Local energies for a lattice exciton on a tree of seven sites

The bonds ⟨ij⟩ are 1–2, 2–3, 3–4, 3–5, 4–6, 5–7. An electron hops with amplitude −t and a hole with −t′. They have energy U on the same site and V on bonded sites. Enclose the lowest eigenvalue E₀ for
  (a) t = 1; t′ = 3; U = −3; V = 0
  (b) t = 1; t′ = 2; U = −2; V = 0

Bounds are rounded outwards (lower ones down, upper ones up). Percentages come from the rounded numbers as printed.

(a) Let ψ depend on the particles' sites, in the order named. No off-diagonal element is positive, so by Perron–Frobenius some ground state is nonnegative and has every symmetry. Up to the site permutations (1 6 7)(2 4 5) and (1 6)(2 4), the amplitudes (with their weights) are ψ₁ on [1,1] (3), ψ₂ on [1,2] (3), ψ₃ on [1,3] (3), ψ₄ on [1,4] (6), ψ₅ on [1,6] (6), ψ₆ on [2,1] (3), ψ₇ on [2,2] (3), ψ₈ on [2,3] (3), ψ₉ on [2,4] (6), ψ₁₀ on [2,6] (6), ψ₁₁ on [3,1] (3), ψ₁₂ on [3,2] (3), ψ₁₃ on [3,3] (1). The weight w counts the configurations that share an amplitude. H is symmetric for the squared norm Σ wψ², and ⟨H⟩ = Σ wψ(Hψ)/Σ wψ². On the amplitudes, H acts as
  (Hψ)₁ = −3ψ₁ − 3ψ₂ − ψ₆
  (Hψ)₂ = −3ψ₁ − 3ψ₃ − ψ₇
  (Hψ)₃ = −3ψ₂ − 6ψ₄ − ψ₈
  (Hψ)₄ = −3ψ₃ − 3ψ₅ − ψ₉
  (Hψ)₅ = −3ψ₄ − ψ₁₀
  (Hψ)₆ = −ψ₁ − 3ψ₇ − ψ₁₁
  (Hψ)₇ = −ψ₂ − 3ψ₆ − 3ψ₇ − 3ψ₈ − ψ₁₂
  (Hψ)₈ = −ψ₃ − 3ψ₇ − 6ψ₉ − ψ₁₃
  (Hψ)₉ = −ψ₄ − 3ψ₈ − 3ψ₁₀ − ψ₁₂
  (Hψ)₁₀ = −ψ₅ − 3ψ₉ − ψ₁₁
  (Hψ)₁₁ = −ψ₆ − 2ψ₁₀ − 3ψ₁₂
  (Hψ)₁₂ = −ψ₇ − 2ψ₉ − 3ψ₁₁ − 3ψ₁₃
  (Hψ)₁₃ = −3ψ₈ − 9ψ₁₂ − 3ψ₁₃
The row sums are −7, −7, −10, −7, −4, −5, −11, −11, −8, −5, −6, −9, −15, so E₀ ≥ −15 (Gershgorin).

For any positive ψ, the lowest level is a weighted average of the entry-by-entry ratios Hψ/ψ, as the overlap of ψ with that nonnegative ground state shows. So the least ratio is a lower bound (Barta), while ⟨H⟩ is an upper bound. ψ = (2, 2, 3, 2, 1, 2, 3, 3, 2, 1, 2, 3, 5) gives Hψ = (−14, −18, −21, −14, −7, −13, −29, −29, −17, −9, −13, −28, −51), with ratios of about −7, −9, −7, −7, −7, −6.5, −9.67, −9.67, −8.5, −9, −6.5, −9.33, −10.2. The least gives E₀ ≥ −51/5 = −10.2, and ⟨H⟩ = (−84 − 108 − 189 − 168 − 42 − 78 − 261 − 261 − 204 − 54 − 78 − 252 − 255)/(12 + 12 + 27 + 24 + 6 + 12 + 27 + 27 + 24 + 6 + 12 + 27 + 25) = −2034/241 ≤ −8.4398.

ψ = (3, 4, 5, 3, 2, 4, 9, 10, 6, 3, 5, 10, 19) gives Hψ = (−25, −33, −40, −27, −12, −35, −83, −87, −52, −25, −40, −93, −177), with ratios of about −8.33, −8.25, −8, −9, −6, −8.75, −9.22, −8.7, −8.67, −8.33, −8, −9.3, −9.32. The least gives E₀ ≥ −177/19 ≥ −9.3158, and ⟨H⟩ = (−225 − 396 − 600 − 486 − 144 − 420 − 2241 − 2610 − 1872 − 450 − 600 − 2790 − 3363)/(27 + 48 + 75 + 54 + 24 + 48 + 243 + 300 + 216 + 54 + 75 + 300 + 361) ≤ −8.8750.

Hence −9.3158 ≤ E₀ ≤ −8.8750, a gap of 7.5% of the trial energy's depth below the best unsymmetrized configuration (at −3). Numerically (uncertified) E₀ ≈ −8.9410, so the lower bound has 85% of the slack.

(b) Now
  (Hψ)₁ = −2ψ₁ − 2ψ₂ − ψ₆
  (Hψ)₂ = −2ψ₁ − 2ψ₃ − ψ₇
  (Hψ)₃ = −2ψ₂ − 4ψ₄ − ψ₈
  (Hψ)₄ = −2ψ₃ − 2ψ₅ − ψ₉
  (Hψ)₅ = −2ψ₄ − ψ₁₀
  (Hψ)₆ = −ψ₁ − 2ψ₇ − ψ₁₁
  (Hψ)₇ = −ψ₂ − 2ψ₆ − 2ψ₇ − 2ψ₈ − ψ₁₂
  (Hψ)₈ = −ψ₃ − 2ψ₇ − 4ψ₉ − ψ₁₃
  (Hψ)₉ = −ψ₄ − 2ψ₈ − 2ψ₁₀ − ψ₁₂
  (Hψ)₁₀ = −ψ₅ − 2ψ₉ − ψ₁₁
  (Hψ)₁₁ = −ψ₆ − 2ψ₁₀ − 2ψ₁₂
  (Hψ)₁₂ = −ψ₇ − 2ψ₉ − 2ψ₁₁ − 2ψ₁₃
  (Hψ)₁₃ = −3ψ₈ − 6ψ₁₂ − 2ψ₁₃
The row sums are −5, −5, −7, −5, −3, −4, −8, −8, −6, −4, −5, −7, −11, so E₀ ≥ −11.

ψ = (2, 2, 3, 2, 1, 2, 3, 3, 2, 1, 2, 3, 5) gives Hψ = (−10, −13, −15, −10, −5, −10, −21, −22, −13, −7, −10, −21, −37), with ratios of about −5, −6.5, −5, −5, −5, −5, −7, −7.33, −6.5, −7, −5, −7, −7.4. The least gives E₀ ≥ −37/5 = −7.4, and ⟨H⟩ = (−60 − 78 − 135 − 120 − 30 − 60 − 189 − 198 − 156 − 42 − 60 − 189 − 185)/(12 + 12 + 27 + 24 + 6 + 12 + 27 + 27 + 24 + 6 + 12 + 27 + 25) = −1502/241 ≤ −6.2323.

ψ = (3, 4, 5, 3, 2, 4, 9, 10, 6, 3, 5, 11, 20) gives Hψ = (−18, −25, −30, −20, −9, −26, −61, −67, −40, −19, −32, −71, −136), with ratios of about −6, −6.25, −6, −6.67, −4.5, −6.5, −6.78, −6.7, −6.67, −6.33, −6.4, −6.45, −6.8. The least gives E₀ ≥ −34/5 = −6.8, and ⟨H⟩ = (−162 − 300 − 450 − 360 − 108 − 312 − 1647 − 2010 − 1440 − 342 − 480 − 2343 − 2720)/(27 + 48 + 75 + 54 + 24 + 48 + 243 + 300 + 216 + 54 + 75 + 363 + 400) ≤ −6.5770.

Hence −6.8 ≤ E₀ ≤ −6.5770, a gap of 4.9% of the trial energy's depth below the best unsymmetrized configuration (at −2). Numerically E₀ ≈ −6.5998, so the lower bound has 90% of the slack.